Consistent marginals for the spin-½ Heisenberg cross-coupled ladder with a field along z

Each cell n ∈ ℤ has spins aₙ and bₙ of length ½ (ħ = 1), and

H = Σₙ [aₙ·aₙ₊₁ + bₙ·bₙ₊₁ + 0.5 (aₙ·bₙ + aₙ·bₙ₊₁ + bₙ·aₙ₊₁) − aᶻₙ − bᶻₙ].

Bound the ground-state energy per cell, e, by requiring a cluster's density matrix to look translation invariant.

Gaps and percentages come from the printed, rounded numbers, unless stated otherwise.

On the consecutive sites a₁, b₁, a₂, b₂, a₃ (written a₁…a₃), sharing each term equally among its copies gives

K = (1/2) (a₁·a₂ + a₂·a₃ + a₁·b₂) + b₁·b₂ + (1/4) (a₁·b₁ + a₂·b₂ + b₁·a₂ + b₂·a₃) − (1/3) (aᶻ₁ + aᶻ₂ + aᶻ₃) − (1/2) (bᶻ₁ + bᶻ₂),

whose translates add up to H. The lowest sectors of K begin at −1.117 for total Sᶻ = −½ (10 states), −1.45754 for ½ (10) and −1.059 for 3/2 (5). So e ≥ −1.4576 (bounds are verified and rounded outwards). Averaged over translations, the true state has the same reduced density matrix (marginal) on a₁b₁a₂ and a₂b₂a₃, and minimizing ⟨K⟩ under that condition raises the bound to −1.3593. To see what matters, each row below requires one more operator to have the same mean on all its copies in the cluster. Each was picked for its gain and simplicity, from up to 13 tried at that step. Any last rows that gained almost nothing are left out.

operator | copies' means in the previous optimal density matrix | e ≥ | part of the full gain so far | lost if only this row is dropped (from unrounded values)
aᶻₙ | 0.31, −0.16, 0.32 | −1.3853 | 74% | 78%
aₙ·bₙ | 0.170, 0.119 | −1.3727 | 86% | 14%
aᶻₙbᶻₙaᶻₙ₊₁ | −0.019, 0.003 | −1.3652 | 94% | 8%
aᶻₙbᶻₙ | −0.007, 0.019 | −1.3616 | 98% | 4%

The multipliers of these conditions add terms that cancel between translates. Rounded, they give the certificate

K′ = 0.5 a₁·a₂ + 0.5 a₂·a₃ + b₁·b₂ + 0.7 a₁·b₁ − 0.2 a₂·b₂ + 0.5 a₁·b₂ + 0.25 b₁·a₂ + 0.25 b₂·a₃ − 0.2 aᶻ₁ − 0.6 aᶻ₂ − 0.2 aᶻ₃ − 0.5 bᶻ₁ − 0.5 bᶻ₂ − 0.6 aᶻ₁bᶻ₁aᶻ₂ + 0.6 aᶻ₂bᶻ₂aᶻ₃ − 0.3 aᶻ₁bᶻ₁ + 0.3 aᶻ₂bᶻ₂.

The lowest sectors of K′ begin at −1.340 for total Sᶻ = −½, −1.3636 for ½ and −1.112 for 3/2. So e ≥ −1.3636. The last row's −1.3616 uses the multipliers before rounding, and the full −1.3593 uses all the conditions, in separate certificates.

Matrix-product states of bond dimension χ give e ≤ −0.922 (χ = 2), −1.044 (χ = 4), −1.054 (χ = 8) and −1.056 (χ = 16 to 32). The best product state found has −0.792, so the correlation energy is about 0.264. The table's three lower bounds impose no condition, equal means for the terms of H, and equal marginals. The gap from the third to −1.056 is given relative to the correlation energy.

best cluster tried of each length | states | no condition | terms of H | marginals | gap | time
a₁…b₂ | 16 | −1.537 | −1.537 | −1.537 | 182% | 0.04 s
a₁…a₃ | 32 | −1.4576 | −1.372 | −1.3593 | 115% | 0.06 s
a₁…b₃ | 64 | −1.398 | −1.181 | −1.170 | 43% | 0.09 s
a₁…a₄ | 128 | −1.266 | −1.158 | −1.134 | 30% | 0.2 s
a₁…b₄ | 256 | −1.202 | −1.125 | −1.107 | 19% | 0.3 s
a₁…a₅ | 512 | −1.183 | −1.115 | −1.102 | 17% | 3 s

Hence −1.102 ≤ e ≤ −1.056. The lower bound comes from the marginals on a₁…a₅, by a separate certificate that is not printed. On a₁…a₅, operators outside H close 22% of the gap left at −1.115.

uncertified mean (a selection) | optimum on 5 spins | on 9 | trial state
aₙ·aₙ₊₁ | −0.414 | −0.405 | −0.374
bₙ·bₙ₊₁ | −0.720 | −0.405 | −0.374
aₙ·bₙ | 0.097 | 0.183 | 0.199
aₙ·bₙ₊₁ | −0.104 | −0.184 | −0.196
bₙ·aₙ₊₁ | −0.104 | −0.184 | −0.196
aᶻₙ | 0.160 | 0.100 | 0.106
bᶻₙ | 0.010 | 0.100 | 0.106
aᶻₙbᶻₙaᶻₙ₊₁ | −0.002 | −0.011 | −0.012

The optimum has entropy under 0.01 bits on a₁…a₃ but 1.86 on a₁b₁a₂, a drop that no translation-invariant state can have. On a₁…a₅ the drop is 1.1 bits.

With coefficient g on O = aᶻₙ + bᶻₙ, equal marginals within a₁…b₄ and freshly optimized trial states with χ ≤ 16 give:

g | e ≥ | e ≤ | product state | gap | ⟨O⟩ at the optimum | in the trial state
−0.25 | −1.058 | −0.968 | −0.635 | 27% | 0.000 | 0.012
−0.5 | −1.058 | −0.981 | −0.667 | 25% | 0.000 | 0.088
−1 | −1.107 | −1.056 | −0.792 | 19% | 0.196 | 0.212
−1.5 | −1.239 | −1.196 | −1.000 | 22% | 0.344 | 0.351
−2 | −1.460 | −1.412 | −1.292 | 40% | 0.500 | 0.517